Ising octahedron of six spins with a uniform cavity mode

With Pauli matrices X, Y, Z, and no cut-off on the quanta, whose energy is the unit,
H = h + a†a + gV(a + a†), g = 0.2,
h = 0.25(X₁ + X₂ + X₃ + X₄ + X₅ + X₆) + 0.25(Z₁Z₂ + Z₁Z₃ + Z₁Z₄ + Z₁Z₅ + Z₂Z₃ + Z₂Z₄ + Z₂Z₆ + Z₃Z₅ + Z₃Z₆ + Z₄Z₅ + Z₄Z₆ + Z₅Z₆),
V = Z₁ + Z₂ + Z₃ + Z₄ + Z₅ + Z₆.
Enclose the lowest energy E.

Bounds are rounded outwards (lower ones down, upper ones up). Gaps come from the printed numbers.

h has the lowest level −1.96698. With |A|² = A†A, dropping |a + gV|² leaves h − 0.04V² ≥ −2.068, where
V² = 6 + 2(Z₁Z₂ + Z₁Z₃ + Z₁Z₄ + Z₁Z₅ + Z₁Z₆ + Z₂Z₃ + Z₂Z₄ + Z₂Z₅ + Z₂Z₆ + Z₃Z₄ + Z₃Z₅ + Z₃Z₆ + Z₄Z₅ + Z₄Z₆ + Z₅Z₆).
The bound ignores the commutators
C = [h, V] = −0.5i(Y₁ + Y₂ + Y₃ + Y₄ + Y₅ + Y₆),
D = [V, C] = −X₁ − X₂ − X₃ − X₄ − X₅ − X₆,
C†C = 1.5 + 0.5(Y₁Y₂ + Y₁Y₃ + Y₁Y₄ + Y₁Y₅ + Y₁Y₆ + Y₂Y₃ + Y₂Y₄ + Y₂Y₅ + Y₂Y₆ + Y₃Y₄ + Y₃Y₅ + Y₃Y₆ + Y₄Y₅ + Y₄Y₆ + Y₅Y₆).

Eigenstates have ⟨[H, Va]⟩ = ⟨(C − V)a − gV²⟩ = 0. Adding cg times this and its adjoint turns the square into |a + g(1 − c)V − gcC|², and leaves h − g²[(1 + c²)V² − c(1 − c)D + c²C†C]. Its lowest level, a lower bound on E for any c, is at least −2.047 at c = 0.15, −2.045 at 0.2, −2.044 at 0.25, −2.045 at 0.3 and −2.053 at 0.4 (near the best of eleven values tried, 20 ms in all). For c = 0.25 the operator is
h − 0.0425V² + 0.0075D − 0.0025C†C = −0.25875 + 0.2425(X₁ + X₂ + X₃ + X₄ + X₅ + X₆) − 0.00125(Y₁Y₂ + Y₁Y₃ + Y₁Y₄ + Y₁Y₅ + Y₁Y₆ + Y₂Y₃ + Y₂Y₄ + Y₂Y₅ + Y₂Y₆ + Y₃Y₄ + Y₃Y₅ + Y₃Y₆ + Y₄Y₅ + Y₄Y₆ + Y₅Y₆) + 0.165(Z₁Z₂ + Z₁Z₃ + Z₁Z₄ + Z₁Z₅ + Z₂Z₃ + Z₂Z₄ + Z₂Z₆ + Z₃Z₅ + Z₃Z₆ + Z₄Z₅ + Z₄Z₆ + Z₅Z₆) − 0.085(Z₁Z₆ + Z₂Z₅ + Z₃Z₄).

The adiabatic bound works with the coordinate q = (a + a†)/2 instead. The zero-point energy of an oscillator of frequency κ gives a†a ≥ (1 − κ²)q² − (1 − κ)/2, and what is left can be minimized at each q. The lowest level of h + 0.4qV is concave in q, so it lies above its chords, and its slope is at most 2.4 in size. At q = 0, ±0.2, …, ±1.4 it is at least −1.967, −1.982, −2.027, −2.098, −2.195, −2.313, −2.45, −2.606. With κ = 0.65 the worst piece is −1.967 − 0.075q + 0.5775q² − 0.175, at q ≈ 0.065, so E ≥ −2.145. A finer and wider grid gives −2.070 at κ = 0.8, and a coherent state at q = 0 gives E ≤ −1.966.

Ritz gives −2.0135 with 1 quantum, −2.01766 with 2 and −2.0180440 with 4. From below, E ≥ x if every 64×64 pivot Fₙ = h + n − x − (n + 1)g²VFₙ₊₁⁻¹V is positive, where a completed square shows Fₙ ≥ n/2 for large n. With that and Ritz at 17 quanta, E is in [−2.0180465, −2.0180464] (80 ms). Relative to the shift from h's level (≈ 0.0511) the gaps are 98% (square), 51% (commutator) and 102% (adiabatic).

uncertified means | h | V² | D | C†C
lowest level at c = 0 | −1.96 | 2.76 | 4.93 | 2.36
at c = 0.25 | −1.96 | 2.74 | 4.90 | 2.36
Ritz state, with ⟨a†a⟩ ≈ 0.032 | −1.94 | 2.62 | 4.75 | 2.61

As g varies, with the lower bounds on the left:
g | square | commutator (c) | adiabatic (κ) | E | coherent state
0.05 | −1.973 | −1.972 (0.25) | −1.975 (0.985) | [−1.970, −1.969] | −1.966
0.1 | −1.991 | −1.985 (0.25) | −1.992 (0.95) | [−1.979, −1.978] | −1.966
0.15 | −2.022 | −2.008 (0.25) | −2.028 (0.88) | [−1.995, −1.994] | −1.966
0.2 | −2.068 | −2.044 (0.25) | −2.070 (0.8) | [−2.019, −2.018] | −1.966
0.3 | −2.232 | −2.177 (0.25) | −2.232 (0.5) | [−2.105, −2.104] | −1.966
0.4 | −3.096 | −3.086 (0.05) | −3.454 (0.05) | [−3.000, −2.999] | −2.964